Bounds from concavity in the t–J model on a chain with four-rings and four sites per cell at n = 1/2

Spin-½ electrons move on an infinite one-dimensional lattice with sites A, B, C and D in each cell, and the operators c are projected so that no site is doubly occupied. Each cell's bonds, with the far end's cell offset in brackets, are of four types:
  α: A–D, B–D
  β: C–D
  γ: A–A(1), B–B(1)
  δ: D–D(1)
Coordination numbers are 3 for A and B, 1 for C, and 5 for D.

  H = Σ_bonds [−t T_ij + J(S_i·S_j − (1/4) n_i n_j)],

with T_ij = Σ_σ (c†_iσ c_jσ + h.c.), n_i = n_i↑ + n_i↓ and S_i the spin at i. Here t = 1 and J = 0.3. There are n = 1/2 electrons per site, or 2 per cell, and e is the ground-state energy per site. What do energy bounds at other values of J prove about w = ⟨∂H/∂J⟩ per site, in any ground state at J = 0.3?

Bounds on e and w are rounded outwards (lower ones down, upper ones up). Gaps come from the printed numbers.

Here w = 0.5⟨S_i·S_j on α bonds⟩ − 0.125⟨n_i n_j on α bonds⟩ + 0.25⟨S_i·S_j on β bonds⟩ − 0.0625⟨n_i n_j on β bonds⟩ + 0.5⟨S_i·S_j on γ bonds⟩ − 0.125⟨n_i n_j on γ bonds⟩ + 0.25⟨S_i·S_j on δ bonds⟩ − 0.0625⟨n_i n_j on δ bonds⟩, averaged over equivalent terms. The ground state at J = 0.3 is a trial state at any other J, so e(J) ≤ e(0.3) + (J − 0.3)w. A lower bound at a larger J therefore limits w from below, and one at a smaller J from above.

Lower bounds come from Anderson's argument. In a symmetry-averaged state equivalent terms have equal means, so one cell of H − μ Σ n_i has the same mean as any cluster operator h with the same total coefficient for each type of term. That mean is at least the lowest level of h over all particle numbers. The equivalent sites are A ~ B. The coefficients are optimized on the sites A0 C0 D0 A1 D1, and then on A0 B0 D0 A1 B1 C1 D1 A2 B2 D2, there with T_ij and S_i·S_j allowed on further pairs, in 4 s a point. Sites are named by position, so B1 is site B of cell 1. Upper bounds are from matrix-product states of bond dimension up to 56. The gap between the two is given relative to the energy that the upper bound gains over uncorrelated sites, filled at random.

At J = 0.3, with sites numbered from 1 as listed, the coefficients on five sites, at μ = 0, round to
  h = −1.37 T_13 − 0.63 T_45 − T_23 − 2 T_14 − T_35 + 1.26 S_1·S_3 − 0.66 S_4·S_5 + 0.3 S_2·S_3 + 0.6 S_1·S_4 + 0.3 S_3·S_5 + 0.15 n_1 n_3 − 0.3 n_4 n_5 − 0.075 n_2 n_3 − 0.15 n_1 n_4 − 0.075 n_3 n_5 + 0.18 n_1 − 0.18 n_4 + 0.26 n_3 − 0.26 n_5.
With 0, 1, 2, … electrons the lowest levels are about 0.00, −2.70, −4.113, −4.113, −3.55, −1.65. The proved minimum gives e ≥ −4.1131/4 ≥ −1.029.

At J = 0.6, the coefficients on five sites, at μ = −0.12, round to
  h = −1.31 T_13 − 0.69 T_45 − T_23 − 2 T_14 − T_35 + 1.63 S_1·S_3 − 0.43 S_4·S_5 + 0.6 S_2·S_3 + 1.2 S_1·S_4 + 0.6 S_3·S_5 − 0.2 n_1 n_3 − 0.1 n_4 n_5 − 0.15 n_2 n_3 − 0.3 n_1 n_4 − 0.15 n_3 n_5 + 0.41 n_1 − 0.17 n_4 + 0.12 n_2 + 0.53 n_3 − 0.41 n_5.
The levels are about 0.00, −2.57, −4.083, −4.081, −3.60, −2.19. The proved minimum gives e ≥ [−4.0832 − 0.12 × 2]/4 ≥ −1.081.

The table's other lower bounds, including all those on 10 sites, come from separate certificates that are not shown. Unless stated otherwise, what follows uses the better lower bound in each row.
J | lower bound, 5 sites | lower bound, 10 sites | upper bound | uncorrelated sites | gap
0 | −0.988 | −0.808 | – | – | –
0.075 | −0.995 | −0.817 | – | – | –
0.15 | −1.006 | −0.827 | −0.741 | −0.014 | 12%
0.225 | −1.017 | −0.838 | – | – | –
0.3 | −1.029 | −0.849 | −0.765 | −0.028 | 11%
0.45 | −1.054 | −0.874 | – | – | –
0.6 | −1.081 | −0.902 | −0.812 | −0.056 | 12%
0.9 | −1.139 | −0.966 | – | – | –
1.2 | −1.205 | −1.041 | – | – | –

The chords from J = 0.3 are:
  to 0: w ≤ (−0.765 + 0.808)/0.3 ≤ 0.144
  to 0.075: w ≤ (−0.765 + 0.817)/0.225 ≤ 0.232
  to 0.15: w ≤ (−0.765 + 0.827)/0.15 ≤ 0.414
  to 0.225: w ≤ (−0.765 + 0.838)/0.075 ≤ 0.974
  to 0.45: w ≥ (−0.874 + 0.765)/0.15 ≥ −0.727
  to 0.6: w ≥ (−0.902 + 0.765)/0.3 ≥ −0.457
  to 0.9: w ≥ (−0.966 + 0.765)/0.6 ≥ −0.335
  to 1.2: w ≥ (−1.041 + 0.765)/0.9 ≥ −0.307
So −0.307 ≤ w ≤ 0.144, from J = 1.2 and 0. The trial state has −0.144 (uncertified). With five sites the range is −0.489 to 0.744. The short chord to 0.45 is not the best, and over so small a step the gap 0.084 amounts to 0.56 in w.

At J = 0.15 the best chords go to 1.2 and 0: w ≥ (−1.041 + 0.741)/1.05 ≥ −0.286 and w ≤ (−0.741 + 0.808)/0.15 ≤ 0.447, against −0.112 in the trial state.
At J = 0.6 the best chords go to 1.2 and 0: w ≥ (−1.041 + 0.812)/0.6 ≥ −0.382 and w ≤ (−0.812 + 0.808)/0.6 ≤ −0.006, against −0.167 in the trial state.
These two ranges overlap, so they do not prove that w changes at all. Concavity also fills in the table: e(0.375) is at least the average of −0.849 and −0.874, so at least −0.862, and at most −0.765 + 0.075 × (0.144) ≤ −0.754.